An electron in a tetragonal nanocrystal with 8 facets

In nm, the crystal is cut out by x + 2z ≤ 7, with its images under all sign changes and the exchange of x and y. Bound the lowest eigenvalue λ of the continuum −∇² with hard walls, and the confinement energy 38.1λ/m meV for an effective mass of m = 0.04 electron masses.

Bounds are rounded outwards (lower ones down, upper ones up). Gaps, percentages and energies in meV come from the printed bounds.

facet | copies | corners | area | distance from (0, 0, 0) | copies×area/distance
x + 2z = 7 | 8 | (7, −7, 0), (7, 7, 0), (0, 0, 7/2) | 49√5/2 | 7√5/5 | 140

The volume is 1372/3, and a ball of that volume has a lower level (Faber–Krahn), so λ ≥ 0.4320. A trial state that is constant on scaled copies of the surface gives λ ≤ π²Σ(area/distance)/(3×volume) ≈ π²×140.00/(3×457.33), at most 1.008.

The section at height z or −z has the area S = 196 − 112z + 16z² for 0 ≤ z ≤ 7/2. By Faber–Krahn in the plane it costs at least V = (2.4048255…)²π/S, so the lowest level of −f″ + Vf is a lower bound. With each slab's least V, integrate −f″ + Vf = 0.434f downwards from f(7/2) = 0:

down to z | largest S | V ≥ | −f′/f
3.4 | 0.1600 | 113 | 13.5
3.2 | 1.440 | 12.6 | 4.68
3 | 4.000 | 4.54 | 2.89
2.8 | 7.840 | 2.31 | 2.08
2.6 | 12.96 | 1.40 | 1.61
2.4 | 19.36 | 0.938 | 1.30
2.2 | 27.04 | 0.671 | 1.07
2 | 36.00 | 0.504 | 0.891
1.8 | 46.24 | 0.392 | 0.749
1.6 | 57.76 | 0.314 | 0.631
1.4 | 70.56 | 0.257 | 0.528
1.2 | 84.64 | 0.214 | 0.438
1 | 100.0 | 0.181 | 0.356
0.8 | 116.6 | 0.155 | 0.280
0.6 | 134.56 | 0.135 | 0.208
0.4 | 153.8 | 0.118 | 0.139
0.2 | 174.2 | 0.104 | 0.071
0 | 196.0 | 0.0926 | 0.0019

With no node and f still growing at the middle, λ ≥ 0.434. Among states even under x → −x, y → −y and z → −z, Liu's Crouzeix–Raviart bound (12276 faces) puts the first two levels above 0.609 and 1.35. Given the second, Lehmann–Goerisch turns each Ritz upper bound into a lower one, here with polynomials on 38 tetrahedra:

degree | functions | lower | upper | gap/upper | time
2 | 59 | 0.635 | 0.661 | 3.9% | 10 ms
3 | 188 | 0.64643 | 0.64730 | 0.13% | 30 ms
4 | 434 | 0.64679 | 0.64698 | 0.029% | 50 ms
6 | 1429 | 0.646892 | 0.646923 | 0.0048% | 0.2 s

With 0.646892 ≤ λ ≤ 0.646923, the energy is 616.164 to 616.195 meV, of which Faber–Krahn proves 67% and the slices 67%. The lowest level that is odd under x → −x lies in [1.07428, 1.07465], by the same method, so it is 407.05 to 407.44 meV higher. The lowest level that is odd under z → −z lies in [1.7352, 1.7375], by the same method, so it is 1036.5 to 1038.9 meV higher.